Density-matrix bounds for HBeNH as the Be–N bond stretches, (7e, 8o)

The model geometry is linear, with these bond lengths in Å: Be–N 1.49; Be–H1 1.33; N–H2 1.01. From there Be–N is set to r = 1.3, 1.49, 1.8, 2.2, 2.5 and 3 Å, the pieces moving rigidly. At each point H is the Coulomb Hamiltonian of 7 electrons in the 8 natural orbitals of a ²B₂ CASSCF/cc-pVDZ solution, with 3 inner orbitals (3 a₁) kept full. This finite model is defined by its integrals in double precision, and its lower bounds say nothing about the continuum.

Orbitals at 1.49 Å (C2v labels; main atomic weights; outer means beyond the valence shells):
1 (a₁): mainly s (σ); N 2s 76%
2 (a₁): σ(N–H2); N 2p 63%, H2 1s 31%
3 (b₁), 4 (b₂): N 2pπ
5 (b₁): partly outer N pπ
6 (a₁): σ*(N–H2); H2 1s 60%, N 2p 24%
7 (a₁): σ*(Be–N); Be 2p 36%, Be 2s 33%, non-valence 15%
8 (b₂): partly outer N pπ

E(r) is H's lowest doublet eigenvalue, in millihartree (mEh) from −70.216 hartree. The correlation energy will mean its depth below Φ, the high-spin determinant of these orbitals with most weight in that state. How do the lower bounds hold up along this path, and what do they prove about its shape?

Energy bounds are rounded outwards (lower ones down, upper ones up). The gaps and percentages that follow come from the printed numbers.

⟨H⟩ is linear in the one- and two-electron density matrices (the moments), so its minimum under conditions that every state obeys is a lower bound, here certified in interval arithmetic. The minimizing moments are called the optimum. With annihilators a, occupations n = a†a and their total N, ⟨B†B⟩ ≥ 0 for any linear combination B of monomials aa (D), a†a† (Q) or a†a (G). For aaa (T1) or a†aa (T2), the three-electron terms cancel in ⟨B†B + BB†⟩ ≥ 0. With S_z = S = 1/2, the sum rules are ⟨X(N↑ − 4)⟩ = ⟨X(N↓ − 3)⟩ = ⟨XS₊⟩ = 0 for X = 1 or a†a.

Full CI gives the trial state Ψ (²B₂), which is numerically exact, so the gaps below are the lower bounds' own slack.
r | natural occupations | weight of Φ | correlation energy | E ≤
1.3 Å | 1.99 1.98 1.97 0.99 0.03 0.02 0.01 0.01 | 0.96 | 88.2 | −61.582
1.49 Å | 1.98 1.98 1.97 0.99 0.03 0.02 0.02 0.01 | 0.96 | 92.7 | −92.649
1.8 Å | 1.98 1.97 1.97 0.99 0.03 0.03 0.02 0.01 | 0.95 | 99.0 | −61.731
2.2 Å | 1.98 1.96 1.96 0.99 0.04 0.04 0.02 0.01 | 0.94 | 105 | 11.486
2.5 Å | 1.98 1.96 1.95 0.99 0.04 0.04 0.02 0.01 | 0.94 | 107 | 63.716
3 Å | 1.98 1.96 1.94 0.99 0.06 0.04 0.02 0.01 | 0.93 | 110 | 134.597

Lower bounds, with each gap as a share of the correlation energy:
r | DQ | DQG | DQG+T1 | DQG+T1+T2
1.3 Å | −539 (541%) | −75.72 (16%) | −67.85 (7.1%) | −61.865 (0.32%)
1.49 Å | −601 (548%) | −107.81 (16%) | −99.31 (7.2%) | −92.979 (0.36%)
1.8 Å | −609 (553%) | −78.09 (17%) | −68.92 (7.3%) | −62.147 (0.42%)
2.2 Å | −565 (549%) | −5.75 (16%) | 3.83 (7.3%) | 10.975 (0.49%)
2.5 Å | −523 (548%) | 45.96 (17%) | 55.79 (7.4%) | 63.152 (0.53%)
3 Å | −459 (540%) | 115.81 (17%) | 126.19 (7.6%) | 133.960 (0.58%)
mean seconds | 0.3 | 0.5 | 0.9 | 7.9

Next is the DQG optimum, uncertified. An eigenvalue is the least value of a condition's mean square over B with coefficients of norm 1 (– if above −10⁻⁵). At every point another doublet is so close that the optimum may resemble a mixture of states.
r | DQG gap | largest difference from Ψ's occupations | T1 eigenvalue | T2 eigenvalue | gap closed by T1
1.3 Å | 14.138 | 0.39 | −0.0069 | −0.010 | 56%
1.49 Å | 15.161 | 0.38 | −0.0080 | −0.012 | 56%
1.8 Å | 16.359 | 0.34 | −0.0092 | −0.014 | 56%
2.2 Å | 17.236 | 0.29 | −0.0098 | −0.015 | 56%
2.5 Å | 17.756 | 0.27 | −0.0098 | −0.016 | 55%
3 Å | 18.787 | 0.25 | −0.010 | −0.016 | 55%

At 1.49 Å, Ψ has the leading weights |22210000⟩ 0.959, |22012000⟩ 0.0060, |20210200⟩ 0.0058 (digits are occupations of that point's natural orbitals, in order). The DQG optimum violates T1, for example on orbitals 1 [mainly s (σ)] and 3, 4 [N 2pπ]. For B = a₄↓a₃↓a₁↓ (braces are anticommutators), {B†, B} = n₁↓n₃↓n₄↓ + (1−n₁↓)(1−n₃↓)(1−n₄↓) = 1 − n₁↓ − n₃↓ − n₄↓ + n₁↓n₃↓ + n₁↓n₄↓ + n₃↓n₄↓ has the mean 0.001 in Ψ, but −0.003 in that optimum. Alone, this inequality gives E ≥ −107.65, closing 1.1% of the gap.

That optimum also violates T2, for example on orbitals 3, 4 [N 2pπ] and 6 [σ*(N–H2)]. For B = a†₆↓a₄↓a₃↓, {B†, B} = n₃↓n₄↓(1−n₆↓) + (1−n₃↓)(1−n₄↓)n₆↓ = n₆↓ + n₃↓n₄↓ − n₃↓n₆↓ − n₄↓n₆↓ has the mean 0.0030 in Ψ, but −0.0018 in that optimum. Alone, this inequality gives E ≥ −107.76, closing 0.3% of the gap.

At 3 Å, where the DQG gap is largest in mEh, Ψ has the leading weights |22210000⟩ 0.931, |22012000⟩ 0.014, |21111100⟩ 0.012. The DQG optimum violates T2, for example on orbitals 2 [N 2pπ], 3 [σ(Be–N)], 4 [N 2pπ], 5 [σ*(Be–N)] and 6 [partly outer N pπ]. Take B₁ = a†₃↑a₆↓a₄↓ and B₂ = a†₅↑a₄↓a₂↓.
rounded mean of | Ψ | DQG
{B₁†, B₁} = (1−n₃↑)n₄↓n₆↓ + n₃↑(1−n₄↓)(1−n₆↓) = n₃↑ − n₃↑n₄↓ − n₃↑n₆↓ + n₄↓n₆↓ | 0.952 | 0.721
{B₂†, B₂} = n₂↓n₄↓(1−n₅↑) + (1−n₂↓)(1−n₄↓)n₅↑ | 0.007 | −0.002
{B₁†, B₂} = −[n₄↓ + (1−n₄↓)]a†₅↑a†₆↓a₃↑a₂↓ = −a†₅↑a†₆↓a₃↑a₂↓ | 0.064 | 0.066
The last column's −0.002 for B₂ is already impossible, and the cross term makes it worse. For B = B₁ − 7B₂, ⟨B†B + BB†⟩ = 0.721 − 49×0.002 − 14×0.066 = −0.301, against 0.399 in Ψ. Alone, this 2×2 block gives E ≥ 116.12, closing 1.7% of the gap.

That optimum also violates T1, for example on orbitals 2, 4 [N 2pπ]. For B = a₄↓a₄↑a₂↓, {B†, B} = n₂↓n₄↑n₄↓ + (1−n₂↓)(1−n₄↑)(1−n₄↓) = 1 − n₂↓ − n₄↑ − n₄↓ + n₂↓n₄↑ + n₂↓n₄↓ + n₄↑n₄↓ has the mean 0.003 in Ψ, but −0.003 in that optimum. Alone, this inequality gives E ≥ 115.85, closing 0.2% of the gap.

One point's lower bound and another's upper bound enclose E(3 Å) − E(1.49 Å), which the trial energies put at 227.246.
conditions | at least | at most | width over that
DQG | 115.81 − (−92.649) = 208.459 | 134.597 − (−107.81) = 242.407 | 15%
DQG+T1 | 126.19 − (−92.649) = 218.839 | 134.597 − (−99.31) = 233.907 | 6.6%
DQG+T1+T2 | 133.960 − (−92.649) = 226.609 | 134.597 − (−92.979) = 227.576 | 0.43%
DQG proves that 1.49 Å is the lowest of these points in this orbital space, whereas DQ cannot rule out 1.3 Å, 1.8 Å, 2.2 Å, 2.5 Å or 3 Å.